From DQ towards DQG, one inequality at a time: NF₂⁺ with F1–N–F2 at 165°, (8e, 7o)

The model geometry is C2v, with these bond lengths in Å: each N–F 1.23. Angle: F1–N–F2 108°. From there the angle F1–N–F2 is set to 165°. H is the Coulomb Hamiltonian of 8 electrons in the 7 natural orbitals of a ¹A₁ CASSCF/STO-3G solution, with 8 inner orbitals (5 a₁, 3 b₂) kept full. This finite model is defined by its integrals in double precision, and its lower bounds say nothing about the continuum.

Orbitals (C2v labels; main atomic weights):
1 (b₁): π(N–F); F 2p 68%, N 2p 32%
2 (a₁): σ(N–F); F 2p 43%, N 2p 42%
3 (a₂): nonbonding π; F 2p 100%
4 (b₂): σ(N–F); F 2p 70%, N 2p 29%
5 (b₁): π*(N–F); N 2p 68%, F 2p 32%
6 (a₁): σ*(N–F); F 2p 50%, N 2s 36%
7 (b₂): σ*(N–F); N 2p 59%, F 2p 31%

The determinant Φ with occupations |2222000⟩ lies at −249.1780 hartree. E is H's lowest singlet eigenvalue, in millihartree (mEh) from there, and −E will be called the correlation energy. Starting from the DQ lower bound, how much does each short violated inequality of type G buy?

Energy bounds are rounded outwards (lower ones down, upper ones up). The gaps and percentages that follow come from the printed numbers.

⟨H⟩ is linear in the one- and two-electron density matrices (the moments), so its minimum under conditions that every state obeys is a lower bound, here certified in interval arithmetic. The minimizing moments are called the optimum. With annihilators a, occupations n = a†a and their total N, ⟨B†B⟩ ≥ 0 for any linear combination B of monomials aa (D), a†a† (Q) or a†a (G). The moments are spin-invariant, and obey the sum rules ⟨X(N − 8)⟩ = ⟨XS_z⟩ = 0 for X = 1 or a†a.

Full CI (136 ¹A₁ functions) gives a state Ψ with the leading weights |2222000⟩ 0.909, |2211110⟩ 0.022, |1122110⟩ 0.011, |2022020⟩ 0.0086, |0222200⟩ 0.0085, |2202200⟩ 0.0080 and occupations 1.958, 1.956, 1.951, 1.943, 0.090, 0.079, 0.022. Ψ proves E ≤ −150.89 and is numerically exact, so a lower bound's gap to that is its own slack. DQ gives E ≥ −633.3, a gap of 320% of the correlation energy, and DQG gives E ≥ −166.78 (11%, in 0.05 s). Each step below finds a few monomials that expose a violation in the last optimum, imposes the condition on all their combinations (a small block of its matrix), and minimizes again. Progress is given as a share of the way from DQ to DQG. Moments are uncertified, and those of the DQ optimum include the occupations 1.634, 1.775, 1.439, 1.742, 0.398, 0.793, 0.218.

Step 1. The optimum violates G on orbitals 5 [π*(N–F)] and 7 [σ*(N–F)]. For B = a†₅↑a₇↑, B†B = (1−n₅↑)n₇↑ = n₇↑ − n₅↑n₇↑ has the mean 0.009 in Ψ, but −0.088 in that optimum. Then E ≥ −628.3, up by 5.0, and 1.1% of the way.

Step 2. The optimum violates G on orbitals 1 [π(N–F)], 3 [nonbonding π] and 6, 7 [σ*(N–F)]. Take B₁ = a†₁↑a₆↓ and B₂ = a†₃↑a₇↓.
rounded mean of | Ψ | after step 1
B₁†B₁ = (1−n₁↑)n₆↓ = n₆↓ − n₁↑n₆↓ | 0.006 | 0.100
B₂†B₂ = (1−n₃↑)n₇↓ = n₇↓ − n₃↑n₇↓ | 0.001 | 0.045
B₁†B₂ = a†₆↓a₁↑a†₃↑a₇↓ = −a†₃↑a†₆↓a₇↓a₁↑ | 0.002 | 0.155
In the last column the cross term's size exceeds the Cauchy–Schwarz limit √(0.100×0.045) = 0.067. For B = B₁ − B₂, ⟨B†B⟩ = 0.100 + 0.045 − 2×0.155 = −0.165, against 0.003 in Ψ. Then E ≥ −626.2, up by 2.1, and 1.5% of the way.

Step 3. The optimum violates G on orbitals 4 [σ(N–F)] and 6, 7 [σ*(N–F)]. Take B₁ = a†₄↑a₆↑ and B₂ = a†₆↓a₇↓.
rounded mean of | Ψ | after step 2
B₁†B₁ = (1−n₄↑)n₆↑ = n₆↑ − n₄↑n₆↑ | 0.021 | 0.097
B₂†B₂ = (1−n₆↓)n₇↓ = n₇↓ − n₆↓n₇↓ | 0.011 | 0.018
B₁†B₂ = a†₆↑a₄↑a†₆↓a₇↓ = a†₆↑a†₆↓a₇↓a₄↑ | 0.002 | −0.129
In the last column the cross term's size exceeds the Cauchy–Schwarz limit √(0.097×0.018) = 0.042. For B = B₁ + B₂, ⟨B†B⟩ = 0.097 + 0.018 − 2×0.129 = −0.143, against 0.036 in Ψ. Then E ≥ −619.9, up by 6.3, and 2.9% of the way.

Step 4. The optimum violates G on orbitals 1 [π(N–F)], 5 [π*(N–F)] and 7 [σ*(N–F)]. Take B₁ = a†₁↑a₇↓ and B₂ = a†₅↑a₇↓.
rounded mean of | Ψ | after step 3
B₁†B₁ = (1−n₁↑)n₇↓ = n₇↓ − n₁↑n₇↓ | 0.003 | 0.067
B₂†B₂ = (1−n₅↑)n₇↓ = n₇↓ − n₅↑n₇↓ | 0.007 | −0.008
B₁†B₂ = −n₇↓a†₅↑a₁↑ | 0.001 | 0.045
The last column's −0.008 for B₂ is already impossible, and the cross term makes it worse. For B = B₁ − 2B₂, ⟨B†B⟩ = 0.067 − 4×0.008 − 4×0.045 = −0.145, against 0.027 in Ψ. Then E ≥ −618.9, up by 1.0, and 3.1% of the way.

Step 5. The optimum violates G on orbitals 3 [nonbonding π], 4 [σ(N–F)] and 7 [σ*(N–F)]. Take B₁ = a†₄↓a₃↓ and B₂ = a†₃↑a₇↑.
rounded mean of | Ψ | after step 4
B₁†B₁ = n₃↓(1−n₄↓) = n₃↓ − n₃↓n₄↓ | 0.022 | 0.025
B₂†B₂ = (1−n₃↑)n₇↑ = n₇↑ − n₃↑n₇↑ | 0.001 | 0.009
B₁†B₂ = a†₃↓a₄↓a†₃↑a₇↑ = −a†₃↑a†₃↓a₇↑a₄↓ | 0.000 | −0.062
In the last column the cross term's size exceeds the Cauchy–Schwarz limit √(0.025×0.009) = 0.015. For B = B₁ + B₂, ⟨B†B⟩ = 0.025 + 0.009 − 2×0.062 = −0.090, against 0.023 in Ψ. Then E ≥ −618.9, with no visible gain.

Step 6. The optimum violates G on orbitals 4 [σ(N–F)] and 6, 7 [σ*(N–F)]. Take B₁ = a†₇↑a₆↑, B₂ = a†₄↑a₆↑ and B₃ = a†₆↓a₇↓.
rounded mean of | Ψ | after step 5
B₁†B₁ = n₆↑(1−n₇↑) = n₆↑ − n₆↑n₇↑ | 0.039 | 0.282
B₂†B₂ = (1−n₄↑)n₆↑ = n₆↑ − n₄↑n₆↑ | 0.021 | 0.105
B₃†B₃ = (1−n₆↓)n₇↓ = n₇↓ − n₆↓n₇↓ | 0.011 | 0.049
B₁†B₂ = −n₆↑a†₄↑a₇↑ | 0.000 | −0.099
B₁†B₃ = a†₆↑a₇↑a†₆↓a₇↓ = a†₆↑a†₆↓a₇↓a₇↑ | 0.005 | −0.102
B₂†B₃ = a†₆↑a₄↑a†₆↓a₇↓ = a†₆↑a†₆↓a₇↓a₄↑ | 0.002 | −0.072
For B = B₁ + B₂ + B₃, the last column gives ⟨B†B⟩ = 0.282 + 0.105 + 0.049 − 2×0.099 − 2×0.102 − 2×0.072 = −0.110, against 0.085 in Ψ. Then E ≥ −612.2, up by 6.7, and 4.5% of the way.

Step 7. The optimum violates G on orbitals 3 [nonbonding π], 4 [σ(N–F)], 5 [π*(N–F)] and 6 [σ*(N–F)]. Take B₁ = a†₅↓a₃↓, B₂ = a†₃↑a₅↑ and B₃ = a†₄↓a₆↓.
rounded mean of | Ψ | after step 6
B₁†B₁ = n₃↓(1−n₅↓) = n₃↓ − n₃↓n₅↓ | 0.955 | 0.662
B₂†B₂ = (1−n₃↑)n₅↑ = n₅↑ − n₃↑n₅↑ | 0.024 | 0.122
B₃†B₃ = (1−n₄↓)n₆↓ = n₆↓ − n₄↓n₆↓ | 0.021 | 0.114
B₁†B₂ = a†₃↓a₅↓a†₃↑a₅↑ = a†₃↑a†₃↓a₅↓a₅↑ | −0.088 | −0.269
B₁†B₃ = a†₃↓a₅↓a†₄↓a₆↓ = a†₃↓a†₄↓a₆↓a₅↓ | 0.070 | 0.205
B₂†B₃ = a†₅↑a₃↑a†₄↓a₆↓ = −a†₄↓a†₅↑a₆↓a₃↑ | −0.013 | 0.021
For B = B₁ + 2B₂ − 2B₃, the last column gives ⟨B†B⟩ = 0.662 + 4×0.122 + 4×0.114 − 4×0.269 − 4×0.205 − 8×0.021 = −0.458, against 0.607 in Ψ. Then E ≥ −610.8, up by 1.4, and 4.8% of the way.

Step 8. The optimum violates G on orbitals 3 [nonbonding π] and 7 [σ*(N–F)]. Take B₁ = a†₃↑a₇↑ and B₂ = a†₃↓a₇↓.
rounded mean of | Ψ | after step 7
B₁†B₁ = (1−n₃↑)n₇↑ = n₇↑ − n₃↑n₇↑ | 0.001 | 0.002
B₂†B₂ = (1−n₃↓)n₇↓ = n₇↓ − n₃↓n₇↓ | 0.001 | 0.002
B₁†B₂ = a†₇↑a₃↑a†₃↓a₇↓ = −a†₃↓a†₇↑a₇↓a₃↑ | 0.000 | −0.030
In the last column the cross term's size exceeds the Cauchy–Schwarz limit √(0.002×0.002) = 0.002. For B = B₁ + B₂, ⟨B†B⟩ = 0.002 + 0.002 − 2×0.030 = −0.056, against 0.002 in Ψ. Then E ≥ −610.6, up by 0.2, and 4.9% of the way.

Step 9. The optimum violates G on orbitals 1 [π(N–F)], 4 [σ(N–F)], 5 [π*(N–F)] and 7 [σ*(N–F)]. Take B₁ = a†₅↓a₁↓, B₂ = a†₁↑a₅↑ and B₃ = a†₄↑a₇↑.
rounded mean of | Ψ | after step 8
B₁†B₁ = n₁↓(1−n₅↓) = n₁↓ − n₁↓n₅↓ | 0.953 | 0.786
B₂†B₂ = (1−n₁↑)n₅↑ = n₅↑ − n₁↑n₅↑ | 0.019 | 0.135
B₃†B₃ = (1−n₄↑)n₇↑ = n₇↑ − n₄↑n₇↑ | 0.008 | 0.102
B₁†B₂ = a†₁↓a₅↓a†₁↑a₅↑ = a†₁↑a†₁↓a₅↓a₅↑ | −0.091 | −0.201
B₁†B₃ = a†₁↓a₅↓a†₄↑a₇↑ = a†₁↓a†₄↑a₇↑a₅↓ | 0.047 | 0.218
B₂†B₃ = a†₅↑a₁↑a†₄↑a₇↑ = −a†₄↑a†₅↑a₇↑a₁↑ | −0.009 | 0.039
For B = B₁ + 2B₂ − 2B₃, the last column gives ⟨B†B⟩ = 0.786 + 4×0.135 + 4×0.102 − 4×0.201 − 4×0.218 − 8×0.039 = −0.254, against 0.581 in Ψ. Then E ≥ −609.8, up by 0.8, and 5.0% of the way.

Step 10. The optimum violates G on orbitals 1 [π(N–F)], 3 [nonbonding π] and 6, 7 [σ*(N–F)]. Take B₁ = a†₃↑a₁↑, B₂ = a†₃↓a₁↓ and B₃ = a†₆↑a₇↑.
rounded mean of | Ψ | after step 9
B₁†B₁ = n₁↑(1−n₃↑) = n₁↑ − n₁↑n₃↑ | 0.024 | 0.217
B₂†B₂ = n₁↓(1−n₃↓) = n₁↓ − n₁↓n₃↓ | 0.024 | 0.217
B₃†B₃ = (1−n₆↑)n₇↑ = n₇↑ − n₆↑n₇↑ | 0.011 | 0.049
B₁†B₂ = a†₁↑a₃↑a†₃↓a₁↓ = −a†₁↑a†₃↓a₃↑a₁↓ | 0.002 | 0.020
B₁†B₃ = a†₁↑a₃↑a†₆↑a₇↑ = a†₁↑a†₆↑a₇↑a₃↑ | −0.003 | −0.095
B₂†B₃ = a†₁↓a₃↓a†₆↑a₇↑ = a†₁↓a†₆↑a₇↑a₃↓ | −0.004 | −0.106
For B = B₁ + B₂ + 2B₃, the last column gives ⟨B†B⟩ = 0.217 + 0.217 + 4×0.049 + 2×0.020 − 4×0.095 − 4×0.106 = −0.134, against 0.068 in Ψ. Then E ≥ −609.2, up by 0.6, and 5.2% of the way.

Some later steps, taken in the same way:
step | type | the block's lowest eigenvalue | E ≥ | of the way | gap over −E
15 | G | −0.024 | −604.3 | 6.2% | 300%
20 | G | −0.022 | −601.2 | 6.9% | 298%
30 | G | −0.017 | −591.6 | 8.9% | 292%
40 | G | −0.0037 | −589.9 | 9.3% | 291%

At step 10, withdrawing the block of step 1, 2, 3, 4, 5, 6, 7, 8, 9 or 10 would cost 3.1, 8.0, under 0.1, 2.6, 0.1, 8.4, 1.2, 0.3, 0.6 or 0.6 mEh. After step 40, the whole matrix still has an eigenvalue of −0.56 in G.